A waveguide of width 4 with two bulges

x | 0 | 3 | 9 | 11 | 12 | 15 | 16 | 18
ceiling | 4 | 7 | 8 | 7 | 8 | 6 | 3 | 3
floor | 0 | 0 | 1 | 2 | 0 | 0 | 0 | −1

Two hard walls run straight between these heights, and level beyond them. Bound the eigenvalues λₙ of −∇² below the continuum.

Bounds are rounded outwards (lower ones down, upper ones up), and all levels with the potential V are rounded down. Gaps and percentages come from the printed numbers.

The continuum's edge is π²/16 = 0.6168503. A cross-section of width w costs at least V = π²/w², so the lowest level of −f″ + Vf is a lower bound. Trial states f(x) times the local transverse ground state instead see W = V + (π²(a² + ab + b²)/3 + (a − b)²/4)/w², where a and b are the floor's and ceiling's slopes. So every level of −f″ + Wf is an upper bound (Born–Huang).

x | w | a, b | Ww²
0 to 3 | 4 to 7 | 0, 1 | 4π²/3 + 1/4 = 13.41
3 to 9 | 7 | 1/6, 1/6 | 37π²/36 = 10.14
9 to 11 | 7 to 5 | 1/2, −1/2 | 13π²/12 + 1/4 = 10.94
11 to 12 | 5 to 8 | −2, 1 | 2π² + 9/4 = 21.99
12 to 15 | 8 to 6 | 0, −2/3 | 31π²/27 + 1/9 = 11.44
15 to 16 | 6 to 3 | 0, −3 | 4π² + 9/4 = 41.73
16 to 18 | 3 to 4 | −1/2, 0 | 13π²/12 + 1/16 = 10.75

At the energy edge − κ², the solution that decays on the left starts with f′/f = κ. By Sturm, a level lies lower exactly if f has a node or ends with f′/f < −κ. In unit steps, integrate with each step's least V at κ = 0.63, and with its largest W at κ = 0.56. The integration carries unrounded values.

to x | w there | least V | f′/f | largest W | f′/f
1 | 5 | 0.395 | 0.498 | 0.838 | 0.688
2 | 6 | 0.274 | 0.370 | 0.536 | 0.552
3 | 7 | 0.201 | 0.256 | 0.372 | 0.402
4 | 7 | 0.201 | 0.189 | 0.207 | 0.214
5 | 7 | 0.201 | 0.143 | 0.207 | 0.094
6 | 7 | 0.201 | 0.109 | 0.207 | −0.005
7 | 7 | 0.201 | 0.081 | 0.207 | −0.105
8 | 7 | 0.201 | 0.058 | 0.207 | −0.230
9 | 7 | 0.201 | 0.037 | 0.207 | −0.431
10 | 6 | 0.201 | 0.018 | 0.304 | −0.757
11 | 5 | 0.274 | 0.070 | 0.438 | −2.283
12 | 8 | 0.154 | 0.002 | 0.880 | node
13 | 22/3 | 0.154 | −0.065 | 0.213 | –
14 | 20/3 | 0.184 | −0.109 | 0.257 | –
15 | 6 | 0.222 | −0.120 | 0.318 | –
16 | 3 | 0.274 | −0.075 | 4.636 | –
17 | 7/2 | 0.806 | 0.446 | 1.195 | –
18 | 4 | 0.617 | 0.572 | 0.878 | –

The first ends above −0.63 with no node, so no level is below 0.2199. The second has a node, so λ₁ ≤ 0.3033. These and finer steps give these levels, where with V only the first is a bound:

step | levels with V | with W
1 | 0.2323, 0.3182, 0.4656, 0.616373 | 0.2949, 0.5067
1/4 | 0.2471, 0.3417, 0.4902 | 0.2836, 0.4543, 0.5925
1/32 | 0.2514, 0.3504, 0.4983 | 0.2802, 0.4400, 0.5802

Cutting off a lead 1.5 widths down with a Robin wall of coefficient κ leaves a tail that costs at least its threshold minus κ². So λₙ is at least the smaller of that and the cut region's n-th level, which finite elements bound by Lehmann–Goerisch. The same functions, with tails that decay at the rate κ, give upper bounds. Binding is the edge minus the upper bound.

n | κ | lower | upper | binding/edge | gap/binding
1 | 0.5871 | 0.272070 | 0.272072 | 55.9% | 0.00058%
2 | 0.4565 | 0.408370 | 0.408376 | 33.8% | 0.0029%
3 | 0.2548 | 0.551858 | 0.551866 | 10.5% | 0.012%

Neumann cuts at x = 0 and 18 leave level 4 at or above 0.7193, so exactly three levels lie below the edge. Of the binding energies of the first three, in steps of 1/32, V gives 106%, 128% and 182%, and W gives 98%, 85% and 56%.